The fourth gap of the optical superlattice −4 cos 4x − 10 cos 6x − 6 cos 10x

An atom on the infinite line has H = −d²/dx² + V with V = −4 cos 4x − 10 cos 6x − 6 cos 10x, of period π, in recoil units. Bound the gap between bands 4 and 5.

Bounds are rounded outwards (lower ones down, upper ones up). Percentages, and bounds on the gap for this V, come from the printed numbers.

V is even, so by Floquet theory gap n lies between the levels aₙ and bₙ that grow out of cos nx and sin nx. Here they are a₄ and b₄, of period π. Adding the amplitudes gives V ≥ v = −20.

a₄ is the third level among 1, cos 2x, cos 4x, …, where
V × 1 = −4 cos 4x − 10 cos 6x − 6 cos 10x
V cos 2x = −2 cos 2x − 5 cos 4x − 2 cos 6x − 8 cos 8x − 3 cos 12x
V cos 4x = −2 − 5 cos 2x − 3 cos 6x − 2 cos 8x − 5 cos 10x − 3 cos 14x
V cos 6x = −5 − 2 cos 2x − 3 cos 4x − 2 cos 10x − 5 cos 12x − 3 cos 16x
V cos 8x = −8 cos 2x − 2 cos 4x − 2 cos 12x − 5 cos 14x − 3 cos 18x
Twice the mean of f(H − E)g, for f and g up to cos 8x, is the matrix

  [−2E, 0, −4, −10, 0]
  [0, 2 − E, −5, −2, −8]
  [−4, −5, 16 − E, −3, −2]
  [−10, −2, −3, 36 − E, 0]
  [0, −8, −2, 0, 64 − E]

At E = 17.94 its pivots in Gaussian elimination (exact in sign) are −35.9, −15.9, 0.0743, −0.192 and 529. As three are negative, min–max gives a₄ < 17.94. On the omitted waves H − E ≥ q² + v − E, where q ≥ 10 is the wave number. So the Schur complement is at least the matrix minus Σ uuᵀ/(q² + v − E), with u each wave's column of couplings. For the lower bound take E = 17.62:

omitted | u | denominator
cos 10x | (−6, 0, −5, −2, 0) | 100 − 20 − 17.62 = 62.38
cos 12x | (0, −3, 0, −5, −2) | 144 − 20 − 17.62 = 106.38
cos 14x | (0, 0, −3, 0, −5) | 196 − 20 − 17.62 = 158.38
cos 16x | (0, 0, 0, −3, 0) | 256 − 20 − 17.62 = 218.38
cos 18x | (0, 0, 0, 0, −3) | 324 − 20 − 17.62 = 286.38

The entries that change are
(1, 1): −35.24 − 36/62.38 ≈ −35.8171080
(1, 3): −4 − 30/62.38 ≈ −4.4809234
(1, 4): −10 − 12/62.38 ≈ −10.1923693
(2, 2): −15.62 − 9/106.38 ≈ −15.7046024
(2, 4): −2 − 15/106.38 ≈ −2.1410039
(2, 5): −8 − 6/106.38 ≈ −8.0564016
(3, 3): −1.62 − 25/62.38 − 9/158.38 ≈ −2.0775948
(3, 4): −3 − 10/62.38 ≈ −3.1603078
(3, 5): −2 − 15/158.38 ≈ −2.0947089
(4, 4): 18.38 − 4/62.38 − 25/106.38 − 9/218.38 ≈ 18.0396577
(4, 5): 0 − 10/106.38 ≈ −0.0940026
(5, 5): 46.38 − 4/106.38 − 25/158.38 − 9/286.38 ≈ 46.1531240

The pivots become −35.8, −15.7, 0.0749, 1.89 and 8.52. As only two are negative, a₄ ≥ 17.62.

b₄ is the second level among sin 2x, sin 4x, sin 6x, …, where
V sin 2x = 2 sin 2x + 5 sin 4x − 2 sin 6x − 2 sin 8x − 3 sin 12x
V sin 4x = 5 sin 2x + 3 sin 6x − 2 sin 8x − 5 sin 10x − 3 sin 14x
V sin 6x = −2 sin 2x + 3 sin 4x − 2 sin 10x − 5 sin 12x − 3 sin 16x
V sin 8x = −2 sin 2x − 2 sin 4x − 2 sin 12x − 5 sin 14x − 3 sin 18x
V sin 10x = −5 sin 4x − 2 sin 6x − 2 sin 14x − 5 sin 16x − 3 sin 20x
Up to sin 10x the matrix is

  [6 − E, 5, −2, −2, 0]
  [5, 16 − E, 3, −2, −5]
  [−2, 3, 36 − E, 0, −2]
  [−2, −2, 0, 64 − E, 0]
  [0, −5, −2, 0, 100 − E]

At E = 17.49 its pivots are −11.5, 0.686, 12.2, 27.8 and −3.76. As two are negative, b₄ < 17.49. For the lower bound take E = 17.41:

omitted | u | denominator
sin 12x | (−3, 0, −5, −2, 0) | 144 − 20 − 17.41 = 106.59
sin 14x | (0, −3, 0, −5, −2) | 196 − 20 − 17.41 = 158.59
sin 16x | (0, 0, −3, 0, −5) | 256 − 20 − 17.41 = 218.59
sin 18x | (0, 0, 0, −3, 0) | 324 − 20 − 17.41 = 286.59
sin 20x | (0, 0, 0, 0, −3) | 400 − 20 − 17.41 = 362.59

The entries that change are
(1, 1): −11.41 − 9/106.59 ≈ −11.49444
(1, 3): −2 − 15/106.59 ≈ −2.14073
(1, 4): −2 − 6/106.59 ≈ −2.05629
(2, 2): −1.41 − 9/158.59 ≈ −1.46675
(2, 4): −2 − 15/158.59 ≈ −2.09458
(2, 5): −5 − 6/158.59 ≈ −5.03783
(3, 3): 18.59 − 25/106.59 − 9/218.59 ≈ 18.31428
(3, 4): 0 − 10/106.59 ≈ −0.09382
(3, 5): −2 − 15/218.59 ≈ −2.06862
(4, 4): 46.59 − 4/106.59 − 25/158.59 − 9/286.59 ≈ 46.36343
(4, 5): 0 − 10/158.59 ≈ −0.06306
(5, 5): 82.59 − 4/158.59 − 25/218.59 − 9/362.59 ≈ 82.42559

The pivots become −11.5, 0.708, 12.7, 27.7 and 0.745. As only one is negative, b₄ ≥ 17.41.

So 0.13 ≤ a₄ − b₄ ≤ 0.53. With other numbers of waves in each sector:

waves | b₄ | a₄ | uncertainty/gap | time
3 | [17.24, 17.86] | [15.9, 18.1] | 1063% | 2 ms
4 | [17.34, 17.71] | [17.61, 17.94] | 264% | 2 ms
5 | [17.412, 17.481] | [17.62, 17.94] | 147% | 2 ms
6 | [17.413, 17.475] | [17.678, 17.735] | 45% | 2 ms
7 | [17.41985, 17.42024] | [17.679, 17.732] | 20% | 2 ms
8 | [17.41985, 17.42024] | [17.68513, 17.68601] | 0.48% | 2 ms
9 | [17.41986, 17.42004] | [17.68519, 17.68535] | 0.13% | 2 ms
10 | [17.4198723, 17.4198797] | [17.68519, 17.68535] | 0.063% | 2 ms
11 | [17.4198724, 17.4198787] | [17.6852022, 17.6852070] | 0.0042% | 3 ms
12 | [17.41987265, 17.41987269] | [17.6852022, 17.6852069] | 0.0018% | 3 ms
13 | [17.41987265, 17.41987268] | [17.68520245, 17.68520257] | 5.7×10⁻⁵% | 3 ms

The gap therefore lies in [0.26532977, 0.26532992].

Perturbatively, a₄ − b₄ is about twice the amplitude for scattering from wave number −4 to 4. Keeping only forward steps:
−4 → 0 → 4: (−2)×(−2)/16 ≈ 0.250
Twice that is about 0.500, which is 1.88 times the true value.

Changing one amplitude:

amplitude of cos 10x | a₄ − b₄
6 | [0.120, 0.121]
0 | [0.148, 0.149]
−3 | [0.197, 0.198]
−6 | [0.265, 0.266]
−12 | [0.420, 0.421]
−18 | [0.548, 0.549]